Barta's bound for the XY model on a 9-site fragment of the honeycomb lattice

For 9 spins 1/2, H = Σ (SᵢˣSⱼˣ + SᵢʸSⱼʸ) over 9 bonds: 1–2, 1–4, 3–4, 3–5, 4–6, 5–7, 6–8, 7–8, 7–9. Bound the lowest energy E with total Sᶻ = 1/2, and the step from E to the lowest energy with Sᶻ = 3/2.

Bounds are rounded outwards (lower ones down, upper ones up) unless marked “about”, and the stars' minima are rounded down. Errors and the step's range come from the printed bounds.

Rotating the sublattice {1,3,6,7} by π about z (Marshall) makes every exchange element −1/2, so E ≥ min Hψ/ψ for any ψ > 0 on the 126 configurations with 4 spins down. If a counts antiparallel bonds, ψ = 1 has Hψ/ψ = −0.5a. As a is at most 9 and averages 9×2×4×5/(9×8) = 5, −4.5 ≤ E ≤ −2.500.

Take ψ = tᵃ with t = 1.21. Exchanging an antiparallel bond's spins adds −½t^(the change in a) to the diagonal energy. The worst configuration at each a:
a | configurations | down spins of the worst | Hψ/ψ
9 | 1 | {1,3,6,7} | −½(t⁻¹ + 3t⁻² + 5t⁻³) ≥ −2.849
8 | 3 | {2,3,6,7} | −½(t + 2t⁻¹ + 3t⁻² + 2t⁻³) ≥ −3.021
7 | 13 | {1,5,6,7} | −½(t² + 1 + 4t⁻¹ + t⁻²) ≥ −3.227
6 | 30 | {1,4,5,7} | −½(3t + 2 + t⁻¹) ≥ −3.229
5 | 33 | {1,5,7,8} | −½(3t² + t + t⁻¹) ≥ −3.215
4 | 28 | {3,4,6,9} | −½(t³ + 3t²) ≥ −3.082
3 | 13 | {3,4,5,6} | −½(2t³ + t²) ≥ −2.504
2 | 5 | {3,5,7,9} | −½(2t³) ≥ −1.772
So E ≥ −3.229. Raising t worsens the row a = 6, and lowering it a = 7. Numerically, those values of a hold 35% and 27% of the true state's weight.

For comparison, a star of d bonds with Sᶻ = m has its lowest level at −Δ/4 − ½√((d+1)²/4 + (Δ² − 1)m²) if |m| ≤ (d − 1)/2, where Δ = 0 is the zz coupling. Its polarized states, at Δd/4, lie higher. H is the sum of the stars of 2 and 3 bonds around {1,3,6,7}, with the minima −½√(1.5² − 1×0.5²) and −4/4, so E ≥ −3×0.708 − 1 = −3.124.

The eigenvector certifies −2.84719 ≤ E ≤ −2.84718. Barta's and Rayleigh's bounds, each optimized, with parameters counted after symmetry and errors relative to that upper end:
  tᵃ (1 parameter): −3.228 (13%) and −2.762 (3.0%)
  a factor per bond and site (12 parameters): −3.053 (7.2%) and −2.813 (1.2%)
  + pairs at distance 2 (19 parameters): −2.914 (2.3%) and −2.8439 (0.12%)
  + all pairs (23 parameters): −2.889 (1.5%) and −2.8450 (0.077%)
Rayleigh's best t is about 1.287, and at its unrounded value Barta's bound is about −3.6.

With 3 spins down, such functions give [−2.55, −2.53026]. So by them alone the step lies between −2.55 + 2.845 = 0.295 and −2.53026 + 2.889 = 0.35874. That sector's eigenvector certifies [−2.53080, −2.53079], and the two eigenvectors narrow the difference to [0.31638, 0.3164].